Stability against breakup of charges (+2, +2, −1, −1, −2) of masses (5, 3, 1, 1, 1)

Five point charges move in continuous three-dimensional space, with H = Σ pᵢ²/2mᵢ + Σᵢ<ⱼ qᵢqⱼ/rᵢⱼ and ħ = 1. Particles 1 to 5 have charges +2, +2, −1, −1, −2 and masses 5, 3, 1, 1, 1. E is the bottom of the spectrum, at zero total momentum, with identical particles symmetric in space. Labels such as 13 name groups of particles. Is there a bound state, and by how much?

All bounds are rounded outwards (lower ones down, upper ones up), with T and the required −V rounded up. Percentages come from the printed numbers and, except the first trial function's, are rounded down.

By the HVZ theorem the continuum starts at the lowest breakup into two fragments. A trial energy proves binding only against lower bounds on those. A fragment with no attraction counts as 0, and a pair with attraction −g/r and ν = 1/mᵢ + 1/mⱼ has −g²/(2ν). Triples are bounded below by a verified local energy (Barta) or by their pairs, and quadruples by a splitting into triples. Upper bounds come from Gaussians or from their own breakups. Rounded outwards:
13, 14: g = 2, ν = 1.2, energy [−1.6667, −1.6666]
15: g = 4, ν = 1.2, energy [−6.6667, −6.6666]
23, 24: g = 2, ν = 4/3, energy −1.5
25: g = 4, ν = 4/3, energy −6
123, 124: [−1.6700, −1.6666], not shown to be below its pair 13
125: [−6.9012, −6.8633], at least 2.9% below its pair 15
134: [−2.4128, −2.4082], at least 44% below its pair 13
135, 145: [−6.6803, −6.6666], not shown to be below its pair 15
234: [−2.1736, −2.1693], at least 44% below its pair 23
235, 245: [−6.0143, −6.0000], not shown to be below its pair 25
1234: [−3.1905, −3.1666]
1235, 1245: [−9.1793, −8.4451]
1345: [−6.6775, −6.6666]
2345: [−6.0114, −6.0000]

The breakups, up to symmetry, are:
fragments | their charges | energy
234 + 15 | 0, 0 | [−8.8403, −8.8359]
1235 + 4 | +1, −1 | [−9.1793, −8.4451]
134 + 25 | 0, 0 | [−8.4128, −8.4082]
135 + 24 | −1, +1 | [−8.1803, −8.1666]
235 + 14 | −1, +1 | [−7.6810, −7.6666]
125 + 34 | +2, −2 | [−6.9012, −6.8633]
1345 + 2 | −2, +2 | [−6.6775, −6.6666]
2345 + 1 | −2, +2 | [−6.0114, −6.0000]
1234 + 5 | +2, −2 | [−3.1905, −3.1666]
123 + 45 | +3, −3 | [−1.6700, −1.6666]
345 + 12 | −4, +4 | 0
The threshold is in [−9.1793, −8.8359]. If the lowest breakup has oppositely charged fragments, their 1/r tail binds them. So it's enough to get below the breakups whose fragments aren't oppositely charged, which lie at or above −8.8403 (234 + 15).

A first trial function is exp(−Σ aᵢⱼrᵢⱼ²), with a₁₃ = a₁₄ = 0.0061, a₁₅ = 3.1, a₂₃ = a₂₄ = 0.43, a₂₅ = 0.017 and the rest zero. Its kinetic energy is (3/2)Σaν ≈ (3/2)(2 × 0.0061 × 1.2 + 3.1 × 1.2 + 2 × 0.43 × 4/3 + 0.017 × 4/3) ≈ 7.36. Each ⟨1/r⟩ is √(8/(πΩ)), where Ω is the pair's resistance in a network of conductances aᵢⱼ: Ω₁₂ = 34.56, Ω₁₃ = Ω₁₄ = 35.89, Ω₁₅ = 0.3218, Ω₂₃ = Ω₂₄ = 2.300, Ω₂₅ = 34.50, Ω₃₄ = 4.586, Ω₃₅ = Ω₄₅ = 35.84. The potential energy is 4 × 0.2714 − 4 × 0.2664 − 4 × 2.813 − 4 × 1.052 − 4 × 0.2717 + 0.7452 + 4 × 0.2666 ≈ −14.72. The total, about −7.36, is 20% short of −9.1793.

Sums of such Gaussians, symmetrized and with every aᵢⱼ locally optimized as a random search adds terms, under a growing cap on their widths, give in ball arithmetic the upper bounds U. Margins are relative, and rounded down.
Gaussians | U | margin below −9.1793 | below −8.8359 (no proof) | seconds
1 | −7.56 | −17.7% | −14.5% | 0.05
4 | −8.69 | −5.34% | −1.66% | 0.3
12 | −8.81 | −4.03% | −0.294% | 1
35 | −9.1574 | −0.239% | 3.63% | 2.6
100 | −9.1947 | 0.167% | 4.06% | 7.0
300 | −9.2017 | 0.244% | 4.13% | 27

U first passes −9.1793 with 100 Gaussians. The system is bound, by at least 0.0224. A separate splitting of H into triples gives E ≥ −11.277, so the binding energy is at most 2.45.

In the last trial state (⟨1/r⟩ is rounded so as to raise the energy, and ⟨r⟩ is uncertified):
pairs | qᵢqⱼ | ⟨1/r⟩ | ⟨r⟩ | ⟨r⟩ of the pair alone
12 | +4 | 1.2422 | 0.987 | –
13, 14 | −2 | 1.1460 | 1.29 | 0.900
15 | −4 | 2.6940 | 0.600 | 0.450
23, 24 | −2 | 1.2017 | 1.24 | 1.00
25 | −4 | 1.9688 | 0.830 | 0.500
34 | +1 | 0.77371 | 1.72 | –
35, 45 | +2 | 0.97436 | 1.39 | –
Its potential energy is thus V ≤ −18.402, and its kinetic energy is found to be T ≤ 4.8335/m₁ + 3.1418/m₂ + 0.93588/m₃ + 0.93588/m₄ + 5.3160/m₅. For other masses the same state, best dilated, gives E ≤ −V²/(4T). That proves binding if it's below each breakup whose fragments don't have opposite charges, since a 1/r tail binds any that do. For a fragment of three or more, lighter particles keep the lower bound, and ones f times as heavy at worst multiply it by f. For example:
change | T | E ≤ | those breakups ≥ | verdict
m₁ × 0.8 | 9.4435 | −8.964 | −8.574 (15 + 234) | bound
m₁ × 1.25 | 9.0084 | −9.397 | −9.071 (15 + 234) | bound
m₂ × 0.8 | 9.4636 | −8.945 | −8.841 (15 + 234) | bound
m₂ × 1.25 | 8.9923 | −9.414 | −9.384 (15 + 234) | bound
m₃ × 0.8 | 9.4357 | −8.972 | −8.841 (15 + 234) | bound
m₃ × 1.25 | 9.0146 | −9.391 | −9.384 (15 + 234) | bound
m₅ × 0.8 | 10.531 | −8.038 | −7.691 (15 + 234) | bound
m₅ × 1.25 | 8.1386 | −10.402 | −10.174 (15 + 234) | bound
m₃ and m₄ × 0.8 | 9.6697 | −8.755 | −8.841 (15 + 234) | undecided
m₃ and m₄ × 1.25 | 8.8274 | −9.590 | −9.384 (15 + 234) | bound
At the original masses it's enough that −V ≥ 18.382 > √(4 × 9.2018 × 9.1793). The repulsions add up to at most 9.640 and can only raise thresholds, so they could all be 0.20% stronger.